Is there a gap in a qutrit chain with the moves 012 ↔ 102 and 201 ↔ 210?

Each site of an infinite chain has the states |0⟩, |1⟩, |2⟩, and H = Σhᵢ, where hᵢ acts on 3 consecutive sites as P₁ + P₂ + (1/2)P₃, with orthogonal projectors on
P₁: 3|012⟩ − 2|102⟩
P₂: |201⟩ − 3|210⟩
P₃: |110⟩
Bound Δ, the infimum of the positive spectrum over all finite defects and domain walls between zero-energy states.

All bounds are rounded outwards (lower ones down, upper ones up). The percentage width comes from the printed bounds.

The moves conserve the counts N(1) and N(2). Up to period 3, the repeating patterns on which no term acts are 0, 1, 2, 01, 02, 12, 001, 002, 022, 112 and 122.

Upper bounds. H maps a finite defect in such patterns only to other shapes and positions of it, and any positive level among these is at least Δ. A search of thousands of defects for low levels gave these examples:
- …000 1 222… and …000 10 222… form a closed class, which stays in place. On it 13H = [[9,−6], [−6,4]]. Here there is 1 zero mode, and the next level is 1.
- …222 01 222… and …222 10 222… form a closed class, which stays in place. On it 130H = [[103,−99], [−99,157]]. Here the lowest level is (130 − 9√130)/130 ≤ 0.2107.
- …222 011 222…, …222 101 222… and …222 110 222… form a closed class, which stays in place. On it 130H = [[13,−39,0], [−39,207,−60], [0,−60,105]]. Here the lowest level is at most 0.0301359, a root of 260x³ − 650x² + 318x − 9.

On 4 sites, h₁+h₂ splits the strings on which it acts into connected classes:
0012 0102 (and 8 more with this spectrum): [[9,−6], [−6,4]]/13, eigenvalues 0, 1
0110 (and 4 more with this spectrum): 1/2
1012 1102: [[18,−12], [−12,21]]/26, characteristic polynomial 26x² − 39x + 9, eigenvalues (39 − 3√65)/52, (39 + 3√65)/52
2012 2102: [[103,−99], [−99,157]]/130, characteristic polynomial 130x² − 260x + 49, eigenvalues 0.211, 1.79

On 5 sites, h₁+h₂+h₃ has these classes:
00012 00102 (and 27 more with this spectrum): [[9,−6], [−6,4]]/13, eigenvalues 0, 1
00110 (and 18 more with this spectrum): 1/2
01012 01102 (and 3 more with this spectrum): [[18,−12], [−12,21]]/26, characteristic polynomial 26x² − 39x + 9, eigenvalues (39 − 3√65)/52, (39 + 3√65)/52
01201 01210 10201 10210: [[103,−39,−60,0], [−39,207,0,−60], [−60,0,53,−39], [0,−60,−39,157]]/130, eigenvalues 0, 1 (×2), 2
02012 02102 (and 5 more with this spectrum): [[103,−99], [−99,157]]/130, characteristic polynomial 130x² − 260x + 49, eigenvalues 0.211, 1.79
11012 11102: [[31,−12], [−12,21]]/26, eigenvalues 1/2, 3/2
20012 20102 21002: [[90,−60,0], [−60,53,−39], [0,−39,117]]/130, characteristic polynomial x(65x² − 130x + 63), eigenvalues 0, (65 − √130)/65, (65 + √130)/65
20110 21010: [[6,−3], [−3,9]]/10, characteristic polynomial 20x² − 30x + 9, eigenvalues (15 − 3√5)/20, (15 + 3√5)/20
20112 21012 21102: [[13,−39,0], [−39,207,−60], [0,−60,105]]/130, characteristic polynomial 260x³ − 650x² + 318x − 9, eigenvalues 0.0301, 0.621, 1.85

Lower bounds. Let εₘ be the least nonzero level of m consecutive terms with open ends. Terms more than 2 apart commute, so their products are ≥ 0, and ‖h‖ ≤ 1. Squaring the block and adding its translates, as Knabe did, then gives Δ ≥ (mεₘ − 2²)/(m − 2), which no length below makes positive. More flexibly, a semidefinite program makes Σᵢⱼhᵢhⱼ/(m − |i − j|) − γΣhᵢ/m + Y⊗1 − 1⊗Y ≥ 0 on the block, where Y acts on the excited states of m − 1 terms, within each class of strings that they connect. Over all translates Y cancels and only distant products are missing, so H² ≥ γH and Δ ≥ γ.
m | largest matrix | εₘ ≥ | in the class of | unknowns in Y | γ | seconds
3 | 4 | 0.0301 | 20112 | 20 | 0.0301358 | 0.1
4 | 4 | 0.0301 | 020112 | – | not run | 0.02
5 | 6 | 0.0301 | 0020112 | – | not run | 0.04
6 | 8 | 0.0301 | 00020112 | – | not run | 0.2

What mattered at m = 3. Each version of that inequality is limited by a worst block state (uncertified), whose products at distance 0, 1, … add up to about the best γ, in units of its energy. With Y = 0 it has 46, 5, 49% of its energy on successive terms, whereas Y forces equal shares.
version | % of its energy in the leading parts of h | products by distance | γ
Y = 0 | P₁: 50, P₂: 46, P₃: 4 | 0.978, −0.175, −2.261 | none
full | P₁: 42, P₃: 30, P₂: 28 | 0.8523, −0.2776, −0.5446 | 0.0301358

So 0.0301358 ≤ Δ ≤ 0.0301359, a width of under 0.001% of the upper bound.